Local-energy lower bounds in the ³Pᵉ sector of charges −1, −1, +5 with masses 1, 1, 0.5

Particles 1, 2 and 3 have charges −1, −1, +5 and masses 1, 1, 0.5, and move in continuous space. The first two are identical, with spin ½. With ħ = 1,
H = p₁²/2 + p₂²/2 + p₃² − 5/r₁ − 5/r₂ + 1/r₁₂,
where r₁ and r₂ are measured from particle 3 and p₃ = −p₁ − p₂.
The ³Pᵉ sector has L = 1, even parity and antisymmetry in the positions of 1 and 2. It has no s orbitals, so its continuum starts at E∞ = −1.04166666…, the 2p energy of the pair (1, 3), whose reduced mass is 1/3. Bound the bottom E₁ of its spectrum from below without knowing any higher level, with gaps relative to the binding energy B = E∞ − E₁.

Bounds and the final range are rounded outwards (lower ends down, upper ends up). Gaps come from the printed numbers.

Barta's inequality. Every function of the sector with L_z = 1 is A times a function of r₁, r₂, r₁₂, with wⱼ = xⱼ + iyⱼ and A = w₁z₂ − z₁w₂. Take φ = N exp(−S) with N = A, which needn't be normalizable. Writing ψ = φf gives ⟨H⟩ = ∫ |φ|² Σᵢ|∇ᵢf|²/(2mᵢ) + ⟨Hφ/φ⟩, so E₁ is at least the infimum of the local energy Hφ/φ = V + Σᵢ(ΔᵢS − |∇ᵢS|² + 2∇ᵢS·∇ᵢN/N)/(2mᵢ), as the kinetic energy annihilates N. The poles of the potential V cancel if S's slope in each distance is exactly that pair's reduced mass times its attraction, divided by 1 plus the order of N's zero where that pair meets, here (1/3) × 5/2 and −0.5 × 1/2. That gives S₀ = (5/6)r₁ + (5/6)r₂ − 0.25r₁₂ and, with θᵢ the angle at particle i,
Hφ/φ = −103/48 + (5/24) cos θ₁ + (5/24) cos θ₂ − (25/18) cos θ₃.
This is least on a straight line, since a stationary triangle would need all three cosines' coefficients to share a strict sign. With particle 1, 2 or 3 in the middle it is −509/144, −509/144 or −49/144, so E₁ ≥ −509/144. Dropping the repulsion and p₃² gives −6.25, which is worse. From above, 154 Hylleraas terms give E₁ ≤ −1.988736, which sets the scale B ≈ 0.9471.

Cubic corrections. Take S = S₀ + P/(ℓ² + r₁² + r₂²) with ℓ = 4, where the cubic P leaves those slopes unchanged wherever two particles meet. Hφ/φ is concave in P, so the best P solves a convex problem. Its terms were dropped one at a time, always the one least missed on a sample of triangles. The table admits them in the reverse order, and gives the best bound so far:
term added | E₁ ≥ | gap/B
r₁₂² | −509/144 | 1.6
(r₁³ + r₂³) | −2.858 | 0.92
(r₁ + r₂)(r₁r₂ − r₁₂²) | −2.818 | 0.88
[r₁r₂(r₁ + r₂ − r₁₂) + r₁₂(r₁² + r₂²)/2] | −2.733 | 0.79
r₁₂³ | −2.373 | 0.41
(r₁² + r₂²) | −2.289 | 0.32
With all the terms, ℓ = 1 gives −2.494, ℓ = 8 gives −2.412 and ℓ = 20 gives −2.864.

Certificates. Clearing denominators turns Hφ/φ − E into a polynomial of degree 11, and its Bernstein coefficients are checked to be nonnegative on boxes of size and shape that cover all triangles, however large. With P's coefficients rounded, which can cost a little,
P = 1.9r₁₂² − 0.27(r₁³ + r₂³) proves E₁ ≥ −2.863;
P = 2.1r₁₂² − 0.484(r₁³ + r₂³) − 0.336r₁₂³ − 0.482(r₁ + r₂)(r₁r₂ − r₁₂²) + 0.657[r₁r₂(r₁ + r₂ − r₁₂) + r₁₂(r₁² + r₂²)/2] proves E₁ ≥ −2.376;
P = 0.72(r₁² + r₂²) + 2r₁₂² − 0.45(r₁³ + r₂³) − 0.25r₁₂³ − 0.38(r₁ + r₂)(r₁r₂ − r₁₂²) + 0.49[r₁r₂(r₁ + r₂ − r₁₂) + r₁₂(r₁² + r₂²)/2] proves E₁ ≥ −2.305. On a few triangles, the local energy of S₀ compares as follows with that for the last P, whose three parts use the unrounded slopes:
r₁, r₂, r₁₂ | Hφ/φ for S₀ | S's three slopes | V | terms linear in S | quadratic term | Hφ/φ
1, 2, 1 | −3.53 | 0.859, 0.751, 0.0250 | −6.50 | 7.52 | −3.24 | −2.22
1, 2, 2 | −2.26 | 0.854, 0.756, 0.217 | −7.00 | 7.68 | −2.51 | −1.83
1, 5, 4 | −3.53 | 0.847, 0.372, 0.373 | −5.75 | 5.87 | −1.88 | −1.76
1, 5, 6 | −0.34 | 0.872, 0.332, 0.423 | −5.83 | 5.81 | −1.42 | −1.44
3, 4, 5 | −1.85 | 0.662, 0.481, 0.435 | −2.72 | 2.07 | −1.53 | −2.18
4, 5, 1 | −3.53 | 0.754, 0.584, −0.0687 | −1.25 | 1.62 | −2.26 | −1.89

What holds the cubic bound down at ℓ = 4. The dual optimum (uncertified) is a distribution over the triangles where Hφ/φ is least, here with r₁ ≤ r₂. Each row merges nearby triangles and shows the heaviest:
weight | r₁, r₂, r₁₂
58% | 2.74, 2.74, 4.00
20% | 1.66, 1.66, ≈ 0 (flat)
10% | infinitely large, as 1.00 : 1.00 : ≈ 0 (flat)
7% | ≈ 0, 2.67, 2.67 (flat)
5% | infinitely large, as ≈ 0 : 1.00 : 1.00 (flat)
< 1% | all others

Higher degrees. Take S = S₀ + P/(ℓ² + r₁² + r₂²)ⁿ, with P of degree 2n + 1 and ℓ from a coarse scan:
n | coefficients | ℓ | E₁ ≥ | gap/B | seconds
1 | 6 | 4 | −2.289 | 0.32 | 0.3
2 | 23 | 4 | −2.0192 | 0.032 | 1
3 | 55 | 4 | −1.99327 | 0.0048 | 5
4 | 106 | 4 | −1.989441 | 7.4e-4 | 30
So −1.989441 ≤ E₁ ≤ −1.988736. The binding energy lies between 0.947069 and 0.947775.